A sum of squares for seven Pauli strings on two qubits

Each site has a spin ½ with Pauli matrices X, Y, Z, and a string is a product of these. Enclose the lowest eigenvalue E₀ of
  (a) H = −3X₂ − 3Z₁X₂ + X₁Z₂ + 3Z₁Z₂ − X₁Y₂ + 2Z₁Y₂ − 3Y₁Y₂
  (b) H = −2X₂ + Z₁X₂ + X₁Z₂ + 2Z₁Z₂ − 4X₁Y₂ − 2Z₁Y₂ + 2Y₁Y₂
  (c) H = 3X₂ + 3Z₁X₂ − 3X₁Z₂ − Z₁Z₂ − 2X₁Y₂ − 2Z₁Y₂ − 2Y₁Y₂

Bounds are rounded outwards (lower ones down, upper ones up). Unless stated otherwise, percentages come from the rounded numbers as printed.

(a) Giving each term its own lowest eigenvalue, E₀ ≥ −16. The aim is to write the energy as a constant plus squares A†A, whose means cannot be negative. In A†A, two strings with real coefficients leave a cross term only if they commute, and a relative factor i reverses that. Take
  A₁ = 8 + (−10 + 12i)Y₁Y₂ − 6iZ₁ − 9iX₁X₂ + 3iZ₁X₂ − 9iX₁Z₂ − 8iY₁Z₂
    A₁†A₁ = 579 − 214Y₁Y₂ − 216Z₁X₂ + 72X₁Z₂ − 72X₁Y₂ + 216Z₁Z₂ − 196X₂ + 144Z₁Y₂
Let W = A₁†A₁, and compare it with the energy term by term:
operator | coefficient in W | in 72H
X₂ | −196 | −216
Z₁X₂ | −216 | −216
X₁Z₂ | 72 | 72
Z₁Z₂ | 216 | 216
X₁Y₂ | −72 | −72
Z₁Y₂ | 144 | 144
Y₁Y₂ | −214 | −216
1 | 579 | 0
So 72H = W − 579 − 20X₂ − 2Y₁Y₂. As ⟨W⟩ ≥ 0 and no string's mean exceeds 1 in size, E₀ ≥ (−579 − 20 − 2)/72 = −601/72 ≥ −8.3473.

For an upper bound, take the state (unnormalized, with Z = 1 on ↑):
  (2 + i)|↑↑⟩ + 4|↑↓⟩ + (2 − i)|↓↑⟩ on sites 1 and 2, with ⟨X₂⟩ = ⟨Y₁Y₂⟩ = ⟨Z₁X₂⟩ = 8/13, ⟨X₁Y₂⟩ = 4/13, ⟨X₁Z₂⟩ = 3/13, ⟨Z₁Y₂⟩ = −4/13, ⟨Z₁Z₂⟩ = −8/13
This gives ⟨H⟩ = −3·(8/13) − 3·(8/13) + 3/13 + 3·(−8/13) − 4/13 + 2·(−4/13) − 3·(8/13) = −105/13 ≤ −8.0769.

Hence −8.3473 ≤ E₀ ≤ −8.0769, a gap of 3.3% of the trial energy's depth below the spectrum's mean (at 0). Numerically (uncertified) E₀ ≈ −8.1462, so the lower bound has 74% of the slack.

(b) Term by term, E₀ ≥ −14. Take
  A₁ = 4Y₂ + 12Y₁ − 2iX₁Y₂ + 10iZ₁Y₂ − 3Y₁X₂ − Y₁Z₂
    A₁†A₁ = 274 + 96Y₁Y₂ − 48Z₁Y₂ − 240X₁Y₂ − 72X₂ − 24Z₂
  A₂ = 2 − X₂ + 3X₁Z₂ − 2X₁Y₂ + 2Y₁Y₂ − 4iY₁ + iY₁X₂
    A₂†A₂ = 39 − 12X₂ + 12X₁Z₂ − 8X₁Y₂ + 8Y₁Y₂ + 12Z₁X₂ + 24Z₁Z₂ − 16Z₁Y₂ + 4Z₂
Let W = A₁†A₁ + 6A₂†A₂:
operator | in W | in 72H
X₂ | −72 + 6·(−12) = −144 | −144
Z₁X₂ | 6·12 = 72 | 72
X₁Z₂ | 6·12 = 72 | 72
Z₁Z₂ | 6·24 = 144 | 144
X₁Y₂ | −240 + 6·(−8) = −288 | −288
Z₁Y₂ | −48 + 6·(−16) = −144 | −144
Y₁Y₂ | 96 + 6·8 = 144 | 144
Z₂ | −24 + 6·4 = 0 | 0
1 | 274 + 6·39 = 508 | 0
So 72H = W − 508. As ⟨W⟩ ≥ 0, E₀ ≥ −127/18 ≥ −7.0556.

For an upper bound, take the state:
  (2 − 5i)|↑↓⟩ − 6|↓↑⟩ + (−2 + i)|↓↓⟩ on sites 1 and 2, with ⟨X₂⟩ = 12/35, ⟨X₁Y₂⟩ = 6/7, ⟨X₁Z₂⟩ = 9/35, ⟨Y₁Y₂⟩ = ⟨Z₁X₂⟩ = −12/35, ⟨Z₁Y₂⟩ = 6/35, ⟨Z₁Z₂⟩ = −6/7
This gives ⟨H⟩ = −2·(12/35) − 12/35 + 9/35 + 2·(−6/7) − 4·(6/7) − 2·(6/35) + 2·(−12/35) = −243/35 ≤ −6.9428.

Hence −7.0556 ≤ E₀ ≤ −6.9428, a gap of 1.6% of the trial energy's depth below the spectrum's mean (at 0). Numerically E₀ ≈ −6.9697, so the lower bound has 76% of the slack. Of the unrounded lower bound's slack in the ground state, in shares rounded to add up, the squares in turn hold 14%, 86%.

(c) Term by term, E₀ ≥ −16. Take
  A₁ = 9Z₁X₂ − 3Y₁Y₂ + 7Z₁ − 4iZ₂ + 2iY₂ + 6Y₁Z₂
    A₁†A₁ = 195 − 54X₁Z₂ + 126X₂ − 72Z₁Y₂ − 36Z₁Z₂ − 108X₁Y₂
  A₂ = 4Z₁Z₂ − 5X₁ + 2Y₁ + 6iY₁X₂ − iX₁Y₂ + 4iZ₁Y₂ − 2iY₁Y₂
    A₂†A₂ = 102 − 48X₁Z₂ − 16X₁Y₂ + 32X₂ + 60Z₁X₂ − 40Y₁Y₂ − 24Z₁Y₂ − 12Z₁Z₂
Let W = 2A₁†A₁ + 9A₂†A₂:
operator | in W | in 180H
X₂ | 2·126 + 9·32 = 540 | 540
Z₁X₂ | 9·60 = 540 | 540
X₁Z₂ | 2·(−54) + 9·(−48) = −540 | −540
Z₁Z₂ | 2·(−36) + 9·(−12) = −180 | −180
X₁Y₂ | 2·(−108) + 9·(−16) = −360 | −360
Z₁Y₂ | 2·(−72) + 9·(−24) = −360 | −360
Y₁Y₂ | 9·(−40) = −360 | −360
1 | 2·195 + 9·102 = 1308 | 0
So 180H = W − 1308. Thus E₀ ≥ −109/15 ≥ −7.2667.

For an upper bound, take the state:
  5|↑↑⟩ + (−4 + 2i)|↑↓⟩ + (1 + 2i)|↓↑⟩ + |↓↓⟩ on sites 1 and 2, with ⟨X₂⟩ = −38/51, ⟨X₁Y₂⟩ = 20/51, ⟨X₁Z₂⟩ = 6/17, ⟨Y₁Y₂⟩ = −10/51, ⟨Z₁X₂⟩ = −14/17, ⟨Z₁Y₂⟩ = 8/17, ⟨Z₁Z₂⟩ = 1/51
This gives ⟨H⟩ = 3·(−38/51) + 3·(−14/17) − 3·(6/17) − 1/51 − 2·(20/51) − 2·(8/17) − 2·(−10/51) = −121/17 ≤ −7.1176.

Hence −7.2667 ≤ E₀ ≤ −7.1176, a gap of 2.1% of the trial energy's depth below the spectrum's mean (at 0). Numerically E₀ ≈ −7.1644, so the lower bound has 69% of the slack. The squares hold 50%, 50%.